Ground-state conditions on ⟨Z⟩ for the spin-1/2 XY model in a field on a 1/3-depleted body-centred cubic lattice, J = (0.8, 1), h = 0.8

Spins 1/2 with Pauli matrices X, Y, Z sit on an infinite body-centred cubic lattice with 1/3 of its sites removed. Its 3D cell has four sites (A, B1, B2, C), and B1(−1,0,0) is B1 shifted by (−1,0,0) cells. Each cell's eight bonds form two symmetry classes:
class 1, J₁ = 0.8: A–B1, A–B1(−1,0,0), A–B1(0,1,0), A–B2, A–B2(1,0,0), A–B2(0,−1,0) (making sheets)
class 2, J₂ = 1: A–C, A–C(0,0,−1) (making chains)
H = Σ J (XᵢXⱼ + YᵢYⱼ) − h Σ Zᵢ counts each bond once, with h = 0.8. Bound m(A), the mean of ⟨Z⟩ over the A sites, from both sides, for every periodic state that has the least energy per site, e.

Bounds and ranges are rounded outwards (lower ends down, upper ends up), and a tiny safety margin can shift even round values. Widths and percentages come from the printed numbers.

Let t₁, t₂ be the means of ⟨XX + YY⟩ over each class and m(A), m(B), m(C) those of ⟨Z⟩ over each letter's sites. Then e = 1.2 t₁ + 0.5 t₂ − 0.2 m(A) − 0.4 m(B) − 0.2 m(C). Averaged over spin rotations about z, a bond has ⟨XX⟩ = ⟨YY⟩ = t/2. A ground state is stationary, ⟨[H, O]⟩ = 0 for any local O. It is also stable, ⟨P†[H, P]⟩ ≥ 0, as no local operator P can lower its energy (Bratteli–Kishimoto–Robinson). Both conditions are linear in the state, so they survive averaging over symmetries.

Call A site 0 and its neighbours B1, B2, B1(−1,0,0), B1(0,1,0), B2(1,0,0), B2(0,−1,0), C, C(0,0,−1) sites 1 to 8. Then
  [H, X₀]/2i = −0.8 Y₀ − 0.8 Z₀Y₁ − 0.8 Z₀Y₂ − 0.8 Z₀Y₃ − 0.8 Z₀Y₄ − 0.8 Z₀Y₅ − 0.8 Z₀Y₆ − Z₀Y₇ − Z₀Y₈
  [H, Y₀]/2i = 0.8 X₀ + 0.8 Z₀X₁ + 0.8 Z₀X₂ + 0.8 Z₀X₃ + 0.8 Z₀X₄ + 0.8 Z₀X₅ + 0.8 Z₀X₆ + Z₀X₇ + Z₀X₈
For P = aX₀ + ibY₀, stability reads a²(0.8 m(A) − 2.4 t₁ − t₂) + 2ab(−0.8) + b²(0.8 m(A) − 2.4 t₁ − t₂) ≥ 0 for all real a and b. In particular a = ±b gives 1.6 m(A) − 4.8 t₁ − 2t₂ − 1.6 ≥ 0 and 1.6 m(A) − 4.8 t₁ − 2t₂ + 1.6 ≥ 0.
Stationarity of Y₀X₁, with equivalent strings merged and A(1,0,0) as site 9, is
  0.8 m(A) − 0.8 m(B) − 1.6 ⟨Y₀Z₁Y₉⟩ + 0.8 ⟨Z₀X₁X₂⟩ + 1.6 ⟨Z₀X₁X₃⟩ + 1.6 ⟨Z₀X₁X₅⟩ + ⟨Z₀X₁X₇⟩ + ⟨Z₀X₁X₈⟩ = 0.

Any state bounds e from above. These repeat a unit along the given cell vectors, perhaps with commuting or disjoint gates on top, so that interval arithmetic can evaluate them on the infinite lattice.
optimized unit | repeated by | e ≤
four unentangled spins | (1,0,0) (0,1,0) (0,0,1) | −1.8158
four spins with 8 commuting gates exp(−iθSᶻSᶻ), one a bond, in local axes | (1,0,0) (0,1,0) (0,0,1) | −1.9103
one 16-site cluster | (2,0,0) (0,2,0) (0,0,1) | −1.8768
one 16-site cluster joined by four 4-site gates | (2,0,0) (0,2,0) (0,0,1) | −1.9111

The matrix ⟨P†Q⟩ over any list of operators is positive semidefinite in every state. A ground state averaged over symmetries keeps its energy, so entries can be equated under translations and 12 point operations, and many vanish or coincide by spin symmetries and time reversal. Optimizing over the remaining entries, or moments, is a semidefinite program, whose dual certificate is verified in interval arithmetic. Lists are centred on A, B1 and C, with 1 included, and reach is the sum of an operator's sites' distances from the centre, in bonds. This positivity uses X, Y, Z to reach 2 (51+66+51); H's own bond strings to reach 1 (16+6+4); other Pauli strings on bonds to reach 1 (56+21+14); products of spins two steps apart to reach 2 (324+189+135). Stability uses X, Y, Z to reach 2 (51+66+51); bond strings to reach 1 (72+27+18). The equations come from those short products O of two listed operators whose commutator needs no new moment. Each row minimizes and maximizes m(A), and also e where no trial energy is assumed.
row | constraints | moments | equations | m(A) | width, of the possible 2 | e | seconds for m(A)
1 | positivity, and e at most the unentangled state's | 846 | 0 | −0.347 to 0.477 | 41% | ≥ −1.9675 | 5
2 | positivity, and e at most the best trial state's | 846 | 0 | −0.186 to 0.323 | 25% | ≥ −1.9675 | 5
3 | positivity and stationarity, with no trial state | 846 | 16 | −1.000 to 1.000 | 100% | −1.9675 to 1.9675 | 2
4 | row 3, and stability for P on one site | 846 | 16 | −0.660 to 1.000 | 83% | −1.9675 to −0.7999 | 5
5 | row 3, and stability for sums of one-site operators | 964 | 31 | −0.602 to 0.694 | 65% | −1.9675 to −0.7999 | 9
6 | row 5, with bond strings in those sums | 1332 | 76 | −0.329 to 0.592 | 46% | −1.9669 to −0.9963 | 11
7 | row 6 without stationarity | 1332 | 0 | −0.394 to 0.594 | 49% | −1.9673 to −0.9856 | 11
8 | row 6, and e at most the best trial state's | 1332 | 76 | −0.017 to 0.161 | 8.9% | ≥ −1.9669 | 12
9 | row 8 with longer lists | 2978 | 91 | 0.005 to 0.149 | 7.2% | ≥ −1.9527 | 47

Row 9 takes X, Y, Z to reach 3 (183+111+93); H's own bond strings to reach 3 (44+48+32); other Pauli strings on bonds to reach 3 (154+168+112) for positivity. The trial energy alone (row 2) leaves a window of 0.509, stability and stationarity alone (row 6) leave 0.921, and together (row 8) they leave 0.178. With no wavefunction at all, the conditions prove e ≤ −0.9963, which is weaker than even the unentangled state.

The rows' certificates aren't printed. Row 9 gives the best lower bound on e, and a trial state the best upper one. So −1.9527 ≤ e ≤ −1.9111, which is 0.0953 to 0.1369 below the unentangled state's −1.8158. Diagonalizing 16 sites with periods (1,2,0) (1,0,1) (1,0,−1) gives an uncertified −1.9764, which the lower bound rules out for the infinite lattice.
The result is 0.005 ≤ m(A) ≤ 0.149, from row 9. The unentangled state has 0.124, and the best trial state has 0.080. Row 8 also bounds other symmetry-averaged means:
mean | proved range
t₁ | −1.073 to −0.894
t₂ | −1.163 to −0.799
m(B) | 0.150 to 0.515
XX on A–A(1,0,0) (2 steps apart) | 0.314 to 0.528
XX on A–A(0,0,1) (2 steps apart) | 0.190 to 0.561
XX on A–B1(0,0,−1) (3 steps apart) | −0.583 to −0.128

At other fields, row 6 needs no trial state to give:
h | m(A) | e | width of e's range, relative to its lower end
0.2 | −0.436 to 0.530 | −1.8552 to −0.4852 | 74%
0.4 | −0.397 to 0.583 | −1.8786 to −0.5908 | 69%
0.6 | −0.361 to 0.618 | −1.9161 to −0.8014 | 58%
1 | −0.300 to 0.573 | −2.0303 to −1.1781 | 42%
1.2 | −0.275 to 0.578 | −2.1054 to −1.3489 | 36%
1.6 | −0.217 to 0.643 | −2.2855 to −1.6746 | 27%